Gap of a valence-bond solid of spins 2 and 3

An infinite chain repeats the sites A, B, C, of spins 2, 2, 3. H = Σhᵢ has 4P(4) on AB, P(3) + P(4) + P(5) on BC and P(3) + P(4) + P(5) on CA, where P(J) projects two neighbours on total spin J. Bound the bulk gap Δ.

All bounds are rounded outwards (lower ones down, upper ones up). The percentage width comes from the printed bounds, as does the percentage after “at least”, which is rounded down.

The ground state Ω has n = 1, 3, 3 spin-½ singlets on AB, BC, CA, which caps J at 3, 2, 2, and is unique by the AKLT argument. With x = Sᵢ·Sᵢ₊₁:
AB: J = 0, 1, 2, 3, 4 has x = −6, −5, −3, 0, 4, so h = (x + 6)(x + 5)(x + 3)x/630
BC, CA: J = 1, 2, 3, 4, 5 has x = −8, −6, −3, 1, 6, so h = (x + 8)(x + 6)(3x² − 26x + 63)/2520

Upper bounds. The single mode ΣuᵢSᵢᶻΩ is orthogonal to Ω. Sᵢᶻ raises a bond's total spin J by at most 1, so the bond costs K|uᵢ − uᵢ₊₁|², with K the product of the top J's probability, the mean squared matrix element and the first penalty. Correlations are ⟨SᵢᶻSⱼᶻ⟩ = (Sᵢ+1)(Sⱼ+1)/3 times −n/(n+2) for each bond between.
bond | J: probability | squared element | K | −n/(n+2)
AB | 0: 1/10, 1: 27/100, 2: 7/20, 3: 7/25 | 3 → 4: 3/7 | 12/25 | −1/3
BC | 1: 3/5, 2: 2/5 | 2 → 3: 6/5 | 12/25 | −3/5
CA | 1: 3/5, 2: 2/5 | 2 → 3: 6/5 | 12/25 | −3/5
For uᵢ = (−1)ⁱ a cell has energy 144/25 and squared norm 334/11, so Δ ≤ 792/4175. Multiplying uᵢ by 1, 1, 4 on A, B, C changes these to 648/25 and 1714/11, so Δ ≤ 0.167. Optimizing a plane wave that alters Ω's matrix-product tensors on 1, 2, 3 sites (22, 104, 614 parameters, 2 s) gives Δ ≤ 0.167, 0.142, 0.136 at a phase per cell of π. On 2 sites, waves with Sᶻ = 0, 1, 2 give 0.142, 0.142, 0.398.

On three sites the penalized spins of the two bonds overlap by 6j symbols. The lowest sectors of h₁ + h₂ with several states in which both bonds can be penalized:
sites | total spin | bond spins | overlaps | least nonzero level
ABC | 1 | 4 × 3 | [[1/√70]] | 35E² − 175E + 138 = 0, E = 0.9811
ABC | 2 | 4 × 3,4 | [[√21/14,1/14]] | 6/7
ABC | 3 | 4 × 3,4,5 | [[√385/35,√55/35,√5/70]] | (E − 1)²(245E² − 1225E + 627) = 0, E = 0.5789
ABC | 4 | 4 × 3,4,5 | [[√231/21,3/7,1/√84]] | (E − 1)²(49E² − 245E + 55) = 0, E = (35 − √1005)/14
BCA | 1 | 3 × 3 | [[2/5]] | 3/5
BCA | 2 | 3,4 × 3,4 | [[7/10,√21/14], [√21/14,1/14]] | (35E² − 43E + 6)(35E² − 97E + 60) = 0, E = (43 − √1009)/70
BCA | 3 | 3,4,5 × 3,4,5 | [[19/60,√7/4,√77/42], [√7/4,41/140,√11/70], [√77/42,√11/70,1/210]] | (E − 2)(490E² − 791E + 300)(490E² − 1169E + 678) = 0, E = 0.6091
BCA | 4 | 3,4,5 × 3,4,5 | [[−7/12,√231/28,√11/6], [√231/28,87/140,3√21/70], [√11/6,3√21/70,1/30]] | 13/14
CAB has the same least levels as ABC.
Over all sectors, listed or not, the nonzero levels are at least 0.2355 on ABC and CAB; 0.1605 on BCA. As H² ≥ Σ(hᵢ + hᵢ₊₁)² − Σhᵢ², and h² is at most its largest weight times h, H² ≥ γH holds with γ, set by AB, equal to 0.2355 + 0.2355 − 4, which is not positive.

Lower bounds. Let εₘ be the least nonzero level of m consecutive terms with open ends. Terms more than 1 apart commute, so their products are ≥ 0, and ‖h‖ ≤ 4. Squaring the block and adding its translates, as Knabe did, then gives Δ ≥ (mεₘ − 4)/(m − 1), which no length below makes positive. More flexibly, a semidefinite program makes Σᵢⱼhᵢhⱼ/(m − |i − j|) − γΣhᵢ/m + Y⊗1 − 1⊗Y ≥ 0 on the block, where Y acts on the excited states of m − 1 terms, within each total spin. Over all translates Y cancels and only distant products are missing, so H² ≥ γH and Δ ≥ γ.
m | largest matrix | εₘ ≥ | its total spin and sites | unknowns in Y | γ | seconds
2 | 5 | 0.1605 | 2, BCA | 7 | fails (≈ −0.98) | 0.06
3 | 22 | 0.1623 | 2, ABCA | 126 | fails (≈ −0.038) | 0.3
4 | 97 | 0.1559 | 4, ABCAB | 2688 | 0.114 | 7
5 | 433 | 0.1551 | 2, BCABCA | – | not run | 2

What mattered at m = 4. Each version of that inequality is limited by a worst block state (uncertified), whose products at distance 0, 1, … add up to about the best γ, in units of its energy. With Y = 0 it has 7, 43, 43, 7% of its energy on successive terms, whereas Y forces equal shares, on average over where the block starts.
version | % of its energy in the leading parts of h | products by distance | γ
Y = 0 | BC(3): 38, CA(3): 38, AB(4): 14, BC(4): 5, the rest: 5 | 1.417, −1.782, 0.174, 0.001 | none
no products beyond distance 1 | BC(3): 34, CA(3): 34, AB(4): 18, BC(4): 7, the rest: 7 | 1.547, −1.755 | none
full | BC(3): 42, CA(3): 42, AB(4): 10, BC(4): 3, the rest: 3 | 1.307, −1.338, 0.137, 0.008 | 0.114

So 0.114 ≤ Δ ≤ 0.136, a width of 16% of the upper bound. The bound from the best explicit u above is too high by at least 22%.